Building a superpotential for the Lennard-Jones (8,4) potential in two dimensions, one function at a time

In the continuum in two dimensions, H = −∇² + V(r) (ħ = 1, mass ½), with V(r) = 150(1/r⁸ − 2/r⁴). Bound the lowest level E with m = 0 and with |m| = 1 by factorizing H. Errors are relative to the binding energy.

Bounds are rounded outwards (lower ones down, upper ones up). Errors come from the printed numbers, unless stated otherwise.

For m = 0 and any φ(r), let A = d/dr − 1/(2r) + φ. On reduced radial functions H = A†A + L, where L = V + φ′ + φ/r − φ², so E ≥ inf L (Barta), as A†A ≥ 0. If the solution of Au = 0 has a finite norm and energy, it gives the upper bound ⟨L⟩. Maximizing inf L is a convex problem. Of 30 candidate terms, each step adds the one that does best and can be rounded and proved in interval arithmetic, with near ties going to the shorter formula. A few of the others, picked by rank, are compared with it, using unrounded and uncertified optima. The tables give each step's bounds, L at a few radii, and the time to round and prove the lower bound. Errors are measured from the middle of the node count's interval.

1. Alone, r e^(−4r²) leaves an error of 34%. Using e^(−5r) instead would make it 1.1 times as large, and using r e^(−5r) instead would make it 1.2 times as large. With φ = −163r e^(−4r²), L = 150/r⁸ − 300/r⁴ − 326e^(−4r²) + 1304r²e^(−4r²) − 26569r²e^(−8r²) ≥ −142, tightest at r ≈ 0.99.
2. Adding r e^(−0.04r²) removes 93% of the error. That gain would be 99% as large with r e^(−0.2r), 94% with e^(−0.2r) and 84% with 1/r³. With φ = −352r e^(−4r²) + 4.64r e^(−0.04r²), L = 150/r⁸ − 300/r⁴ + 9.28e^(−0.04r²) − 0.3712r²e^(−0.04r²) − 21.5296r²e^(−0.08r²) − 704e^(−4r²) + 2816r²e^(−4r²) + 3266.56r²e^(−4.04r²) − 123904r²e^(−8r²) ≥ −108.5, tightest at r ≈ 0.89 and 1.1.
3. Adding e^(−5r) removes 12% of the error. That gain would be 98% as large with r e^(−5r), 47% with r/(0.04 + r²) and 17% with r e^(−0.25r²). With φ = −309r e^(−4r²) + 4.87r e^(−0.04r²) − 149e^(−5r), φ′ = 309(8r² − 1)e^(−4r²) + 0.1948(25 − 2r²)e^(−0.04r²) + 745e^(−5r) and L ≥ −108.2, tightest at r ≈ 0.90, 1.1 and 3.5.
4. Adding 1/r² removes 94% of the error. That gain would be 98% as large with 1/r³. With φ = 225r e^(−4r²) + 3.77r e^(−0.04r²) − 2758e^(−5r) + 8.865/r², φ′ = 225(1 − 8r²)e^(−4r²) + 0.1508(25 − 2r²)e^(−0.04r²) + 13790e^(−5r) − 17.73/r³ and L ≥ −106.21, tightest at r ≈ 0.98 and 1.2.
5. Adding 1/r³ removes 85% of the error. That gain would be 65% as large with r e^(−2r). With φ = −22r e^(−4r²) + 3.16r e^(−0.04r²) + 972e^(−5r) + 43.428/r² − 54.5792/r³, φ′ = 22(8r² − 1)e^(−4r²) + 0.1264(25 − 2r²)e^(−0.04r²) − 4860e^(−5r) − 86.856/r³ + 163.7376/r⁴ and L ≥ −106.101, tightest at r ≈ 0.96 and 1.2.

A validated node count gives −106.0825 < E < −106.0824.
step | lower | error | upper | error | L(0.8) | L(0.96) | L(1) | L(1.1) | L(1.2) | time
1 | −142 | 34% | u ∉ L² | – | 99 | −139 | −141 | −127 | −105 | 20 ms
2 | −108.5 | 2.3% | u ∉ L² | – | −74.1 | −106.7 | −106.7 | −108.4 | −106.4 | 60 ms
3 | −108.2 | 2.0% | u ∉ L² | – | −69.8 | −107.0 | −107.0 | −108.1 | −106.2 | 0.1 s
4 | −106.21 | 0.12% | u ∉ L² | – | −105.71 | −106.20 | −106.20 | −106.16 | −106.20 | 0.2 s
5 | −106.101 | 0.017% | u ∉ L² | – | −105.647 | −106.100 | −106.096 | −106.094 | −106.099 | 0.3 s

Refitting without one term multiplies the final unrounded error by 1.3 (r e^(−4r²)), 210 (r e^(−0.04r²)), 2.3 (e^(−5r)), 8.6 (1/r²) and 6.9 (1/r³). At step 4 the dual optimum (uncertified), the lowest-energy distribution that these terms can't rule out, puts probabilities 0.024, 0.476 and 0.500 at r ≈ 0.836, 0.982 and 1.20. Its ⟨r⟩ ≈ 1.09 and ⟨V⟩ ≈ −126 compare with the true 1.09 and −126.

For |m| = 1, L = V + φ′ + 3φ/r − φ².

1. Alone, r e^(−4r²) leaves an error of 40%. Using r/√(25 + r²) instead would make it about the same, and using r/(25 + r²) instead would make it about the same. With φ = −112r e^(−4r²), L = 150/r⁸ − 300/r⁴ − 448e^(−4r²) + 896r²e^(−4r²) − 12544r²e^(−8r²) ≥ −147, tightest at r ≈ 0.99.
2. Adding r/(4 + r²) removes 93% of the error. That gain would be 99.7% as large with r e^(−0.5r). With φ = −349r e^(−4r²) + 27r/(4 + r²), L = 150/r⁸ − 300/r⁴ + 108/(4 + r²) − 783r²/(4 + r²)² − 1396e^(−4r²) + 2792r²e^(−4r²) + 18846r²e^(−4r²)/(4 + r²) − 121801r²e^(−8r²) ≥ −108.1, tightest at r ≈ 1.1.
3. Adding 1/r⁴ removes 84% of the error. That gain would be 89% as large with e^(−5r). With φ = −99r e^(−4r²) + 42.4r/(4 + r²) − 7.587/r⁴, L = 92.437431/r⁸ + 7.587/r⁵ − 300/r⁴ + 643.3776/(r³(4 + r²)) + 169.6/(4 + r²) − 1882.56r²/(4 + r²)² − 1502.226e^(−4r²)/r³ − 396e^(−4r²) + 792r²e^(−4r²) + 8395.2r²e^(−4r²)/(4 + r²) − 9801r²e^(−8r²) ≥ −105.66, tightest at r ≈ 0.95 and 1.2.

A validated node count gives −105.2063 < E < −105.2062.
step | lower | error | upper | error | L(0.8) | L(0.96) | L(1) | L(1.1) | L(1.2) | time
1 | −147 | 40% | u ∉ L² | – | 123 | −143 | −146 | −131 | −107 | 20 ms
2 | −108.1 | 2.8% | ∞ | – | −73.0 | −105.7 | −106.0 | −108.0 | −105.8 | 50 ms
3 | −105.66 | 0.43% | −105.184 | 0.021% | −73.1 | −105.64 | −105.48 | −105.46 | −105.65 | 80 ms

At step 3 the dual optimum (uncertified), the lowest-energy distribution that these terms can't rule out, puts probabilities 0.4511 and 0.5489 at r ≈ 0.9557 and 1.196. Its ⟨r⟩ ≈ 1.09 and ⟨V⟩ ≈ −126 compare with the true 1.09 and −126.